Casimir bounds for spins 1 on a polyhedron of 4 triangles, 4 pentagons and 2 hexagons

All 14 sites have spin s = 1. H = Σ J Sᵢ·Sⱼ over 22 bonds:
J = 1 on the path 1–2–…–14, 1–6, 1–7, 2–9, 3–12, 4–14, 5–7, 8–14, 10–12, 11–13
Bound E₀, the lowest of its 4,782,969 energies, by splitting H into solvable pieces.

Bounds are rounded outwards (lower ones down, upper ones up). Gaps, the slack and its shares come from the printed numbers.

If H is a sum of pieces, E₀ is at least the sum of their lowest eigenvalues. S(A) sums the spins on the sites A, so S(A)² = Σ s(s+1) + 2Σ Sᵢ·Sⱼ. Two such spins of sizes a and b, coupled to c (written a ⊗ b → c), have S(A)·S(B) = [c(c+1) − a(a+1) − b(b+1)]/2. Images are under the 4 symmetries generated by (1 5)(2 4)(9 14)(10 13) and (1 10)(2 9)(3 8)(4 14)(5 13)(6 11)(7 12).

Minimizing each bond, E₀ ≥ −22×1×(1 + 1) = −44. That would need S₇·S(1,5,6,8) = −4×2 = −8, below its minimum −5.

A star is a site with some of its neighbours. A linear program shares the couplings among stars:
  0.5 S₇·S(1,5,6,8) ≥ −0.5×1×(4 + 1) = −2.5; likewise S₁₂·S(3,10,11,13)
  0.5 S₁·S(2,6,7) ≥ −0.5×1×(3 + 1) = −2; likewise S₅·S(4,6,7), S₁₀·S(9,11,12) and S₁₃·S(11,12,14)
  0.5 S₂·S(1,3,9) ≥ −0.5×1×(3 + 1) = −2; likewise S₄·S(3,5,14), S₉·S(2,8,10) and S₁₄·S(4,8,13)
  0.5 S₃·S(2,4,12) ≥ −0.5×1×(3 + 1) = −2; likewise S₈·S(7,9,14)
  0.5 S₆·S(1,5,7) ≥ −0.5×1×(3 + 1) = −2; likewise S₁₁·S(10,12,13)
Pairs in several pieces get their full J: 2×0.5 = 1 on 1–2, 1–6, 1–7, 2–3, 2–9, 3–12, 6–7 (and pairs equivalent by symmetry). So E₀ ≥ −2×2.5 − 4×2 − 4×2 − 2×2 − 2×2 = −29. No weights do better: ⟨Sᵢ·Sⱼ⟩ = −1.5 on 1–2, 1–6, 2–9, 4–5, 4–14, 5–6, 9–10, 10–11, 11–13, 13–14; −1 on 1–7, 2–3, 3–4, 5–7, 6–7, 8–9, 8–14, 10–12, 11–12, 12–13; −2 on 3–12, 7–8 obeys all such inequalities at this energy. But it makes S(1,6,7)² = 6 + 2×(−1.5 − 2×1) = −1, below its minimum 0.

Adding triangles:
  0.5 S₁·S(2,6,7) ≥ −0.5×1×(3 + 1) = −2; likewise S₅·S(4,6,7), S₁₀·S(9,11,12) and S₁₃·S(11,12,14)
  S₃·S(2,4,12) ≥ −1×(3 + 1) = −4; likewise S₈·S(7,9,14)
  0.25 S(1,6,7)² ≥ 0; likewise S(5,6,7)², S(10,11,12)² and S(11,12,13)²
  0.5 S₂·S(1,9) ≥ −0.5×1×(2 + 1) = −1.5; likewise S₄·S(5,14), S₉·S(2,10) and S₁₄·S(4,13)
Pairs in several pieces get their full J: 2×0.5 = 1 on 1–2, 1–6, 1–7, 2–9, 6–7 (and pairs equivalent by symmetry). Subtract the squares' s(s+1) terms, 3×2 = 6. So E₀ ≥ −4×2 − 2×4 − 4×1.5 − 6 = −28. Bicliques such as S(1,5)·S(6,7) gain nothing.

Any state's mean energy bounds E₀ from above. A collinear state with 2, 4, 6, 8, 10, 13 down frustrates 1–7, 3–12, 5–7, 11–12 and gives −18×1 + 4×1 = −14. In a coupled state Sᵢ acts as gᵢS(A) (projection theorem), with g = 1 at first. Joining A to B adds the energy K times the product S(A)·S(B), where K = Σ J gᵢgⱼ over the bonds between them:
  Align S(1,5) to 2: g = 1/2.
  Align S(2,8) to 2: g = 1/2.
  Align S(3,14) to 2: g = 1/2.
  Align S(10,13) to 2: g = 1/2.
  S(1,5) with S₇, 2 ⊗ 1 → 2: product (6 − 6 − 2)/2 = −1, K = 2×1×(1/2) = 1, energy −1; g scales by (6 − 1)/6 = 5/6 and 1/6.
  S(1,5,7) with S₆, 2 ⊗ 1 → 1: product (2 − 6 − 2)/2 = −3, K = 2×1×(5/12) + 1×(1/6) = 1, energy −3; g scales by (6 − 3)/2 = 3/2 and −1/2.
  S(1,5,6,7) with S(3,14), 1 ⊗ 2 → 3: product (12 − 2 − 6)/2 = 2, K = 0, energy 0; g scales by (2 + 2)/12 = 1/3 and 2/3.
  S(1,3,5,6,7,14) with S₄, 3 ⊗ 1 → 2: product (6 − 12 − 2)/2 = −4, K = 2×1×(1/3) + 1×(5/24) = 0.875, energy −3.5; g scales by (12 − 4)/6 = 4/3 and −1/3.
  S(10,13) with S₁₂, 2 ⊗ 1 → 2: product (6 − 6 − 2)/2 = −1, K = 2×1×(1/2) = 1, energy −1; g scales by (6 − 1)/6 = 5/6 and 1/6.
  S(1,3…7,14) with S₉, 2 ⊗ 1 → 3: product (12 − 6 − 2)/2 = 2, K = 0, energy 0; g scales by (6 + 2)/12 = 2/3 and 1/3.
  S(10,12,13) with S₁₁, 2 ⊗ 1 → 1: product (2 − 6 − 2)/2 = −3, K = 2×1×(5/12) + 1×(1/6) = 1, energy −3; g scales by (6 − 3)/2 = 3/2 and −1/2.
  S(1,3…7,9,14) with S(2,8), 3 ⊗ 2 → 1: product (2 − 12 − 6)/2 = −8, K = 1×(5/27)×(1/2) + 2×1×(8/27)×(1/2) + 1×(2/27)×(1/2) + 2×1×(1/3)×(1/2) = 41/54, energy −164/27; g scales by (12 − 8)/2 = 2 and −1.
  S(1…9,14) with S(10,11,12,13), 1 ⊗ 1 → 0: product (0 − 2 − 2)/2 = −2, K = 1×(1/4)×(16/27) + 1×(5/8)×(2/3) + 1×(16/27)×(5/8) = 101/108, energy −101/54.
So E₀ ≤ −2×1 − 2×3 − 3.5 − 164/27 − 101/54 = −175/9, with S = 0.

method | certified E₀ | relative gap to −21.724
22 bonds | ≥ −44.000 | 103%
+ 70 stars | ≥ −29.000 | 33%
+ 4 triangles | ≥ −28.000 | 29%
+ 2 bicliques | ≥ −28.000 | 29%
+ mixtures of S(A)², S(B)², S(A)·S(B) on pairs, ≤ 6 connected sites, stars or bicliques (0.2 s) | ≥ −24.375 | 12%
SDP, ⟨O†O⟩ ≥ 0 for O linear in the spins (31 moments, <0.1 s) | ≥ −32.104 | 48%
SDP, O quadratic (1169 moments, 1 s) | ≥ −22.399 | 3.1%
collinear | ≤ −14.000 | 36%
coupled | ≤ −19.444 | 10%
matrix-product state (80 multiplets kept, S = 0, 1 s) | ≤ −21.724 | 0

Uncertified ⟨Sᵢ·Sⱼ⟩, averaged over images, in the matrix-product state (coupled state in brackets): −1.196 (−0.787) on 1–2, −1.261 (−1.250) on 1–6, −0.764 (−0.500) on 1–7, −1.159 (−1.259) on 2–3, −1.029 (−1.333) on 2–9, −1.103 (−0.296) on 3–12, 0.032 (−0.500) on 6–7. The last split's slack, −21.724 + 28 = 6.276, divides among its pieces by how far their means in that state (from unrounded correlations) exceed their minima:
piece | mean | minimum | share with images
0.25 S(1,6,7)² | 0.503 | 0 | 32%
0.5 S₁·S(2,6,7) | −1.61 | −2 | 25%
0.5 S₂·S(1,9) | −1.11 | −1.5 | 25%
S₃·S(2,4,12) | −3.42 | −4 | 18%